Hooke's atom, between two solvable couplings

Two electrons in ℝ³ have H = ½(p₁² + p₂² + r₁² + r₂²) + V in oscillator units, with V = 17/r at distance r. In atomic units that is ω = 1/289. E is the lowest level with relative angular momentum 3 (a triplet) and an unexcited centre of mass.

Bounds are rounded outwards (lower ones down, upper ones up), and λ's fraction of the way between the solvable couplings is rounded down. Relative errors come from the printed numbers.

Write the state as f(r) times the free r³ exp(−r²/4). On f, H = 6 + K + V, and means ⟨…⟩ have the weight r⁸ exp(−r²/2). Here Krᵏ = k rᵏ − k(k + 7) rᵏ⁻². With V = λ/r and ε = E − 6, f = Σcₖrᵏ needs k(k + 7)cₖ = λcₖ₋₁ + (k − 2 − ε)cₖ₋₂, with c₀ = 1.

To end at degree 5 the series needs ε = 5, and then c₁ = (1/8)λ, c₂ = −5/18 + (1/144)λ², c₃ = −(7/270)λ + (1/4320)λ³, c₄ = 5/264 − (101/95040)λ² + (1/190080)λ⁴, c₅ = (841/712800)λ − (29/1140480)λ³ + (1/11404800)λ⁵ and c₆ = −5/20592 + (3197/111196800)λ² − (7/17791488)λ⁴ + (1/889574400)λ⁶. The largest zero of c₆, λ ≈ 15.86993, gives the nodeless ground state f ≈ 1 + 1.984r + 1.471r² + 0.5138r³ + 0.08500r⁴ + 0.005356r⁵.

To end at degree 6 the series needs ε = 6, and then c₁ = (1/8)λ, c₂ = −1/3 + (1/144)λ², c₃ = −(23/720)λ + (1/4320)λ³, c₄ = 1/33 − (43/31680)λ² + (1/190080)λ⁴, c₅ = (37/17600)λ − (13/380160)λ³ + (1/11404800)λ⁵, c₆ = −1/1287 + (763/12355200)λ² − (17/29652480)λ⁴ + (1/889574400)λ⁶ and c₇ = −(11/374400)λ + (2371/2421619200)λ³ − (1/148262400)λ⁵ + (1/87178291200)λ⁷. The largest zero of c₇, λ ≈ 19.55024, gives likewise f ≈ 1 + 2.444r + 2.321r² + 1.105r³ + 0.2801r⁴ + 0.03600r⁵ + 0.001841r⁶.

ε(λ) is concave, being a minimum of linear functions, and λ = 17 lies at least 0.30705 of the way from 15.86993 to 19.55024, so ε ≥ 5 + 0.30705 ≥ 5.3070. The two exact states, used as trial states, give the tangents 5 + 1.13007 × 0.277884 ≤ 5.3141 and 6 − 2.55024 × 0.265863 ≤ 5.3220, whose slopes are their means of 1/r. The chord can be rescaled. Give the first problem 0.7 of the relative kinetic energy and 0.656 of the trap, and the second the rest. They use 15.86993(0.7³ × 0.656)^¼ + 19.55024(0.3³ × 0.344)^¼ ≈ 16.9993 of λ, so ε ≥ (19/2)√(0.7 × 0.656) + (21/2)√(0.3 × 0.344) − 9/2 ≥ 5.3107.

At λ = 17 itself, take ε = 5.307, the best from a scan, and stop at degree 6, working with exact coefficients and rounding only for display:
f ≈ 1 + 2.125r + 1.7121r² + 0.66512r³ + 0.12830r⁴ + 0.010777r⁵ + 0.00019902r⁶
(K + V − 5.307)f ≈ 7.485×10⁻⁵r⁵ + 0.0001379r⁶.
Both are positive, so Barta gives ε ≥ 5.307.
With 5.338 and degree 5:
f ≈ 1 + 2.125r + 1.7104r² + 0.66195r³ + 0.12600r⁴ + 0.0099049r⁵
(K + V − 5.338)f ≈ −0.0001990r⁴ − 0.003348r⁵.
Their signs differ everywhere, so the mean energy is lower and ε ≤ 5.338.

⟨Krᵏ⟩ = 0 and ⟨r⟩ = μ = (128/35)√(2/π) ≈ 2.917978 give ⟨r²⟩ = 9, ⟨r³⟩ = 10μ, ⟨r⁴⟩ = 99, ⟨r⁵⟩ = 120μ, ⟨r⁶⟩ = 1287, ⟨r⁷⟩ = 1680μ and ⟨r⁸⟩ = 19305, and so on. So Barta's unrounded f has ⟨f²⟩ ≈ 5049.8, mean 5.307 + 0.004812918 and variance 6.462×10⁻⁶. The series ends at degree 7 with one change of sign at λ ≈ 16.46, where the second level is therefore at least 7, and it rises with λ, so Temple subtracts 6.462×10⁻⁶/(7 − 5.311812918).

Against the estimate ε ≈ 5.31180941 from 14 powers:
method | ε | relative error
chord | ≥ 5.3070 | 0.091%
rescaled chord | ≥ 5.3107 | 0.021%
series of degree 6 | ≥ 5.307 | 0.091%
Temple | ≥ 5.31180909 | 6.0×10⁻⁶%
better tangent | ≤ 5.3141 | 0.043%
series of degree 5 | ≤ 5.338 | 0.49%
mean of Barta's f | ≤ 5.3118130 | 6.8×10⁻⁵%
Hence 11.31180909 ≤ E ≤ 11.3118130.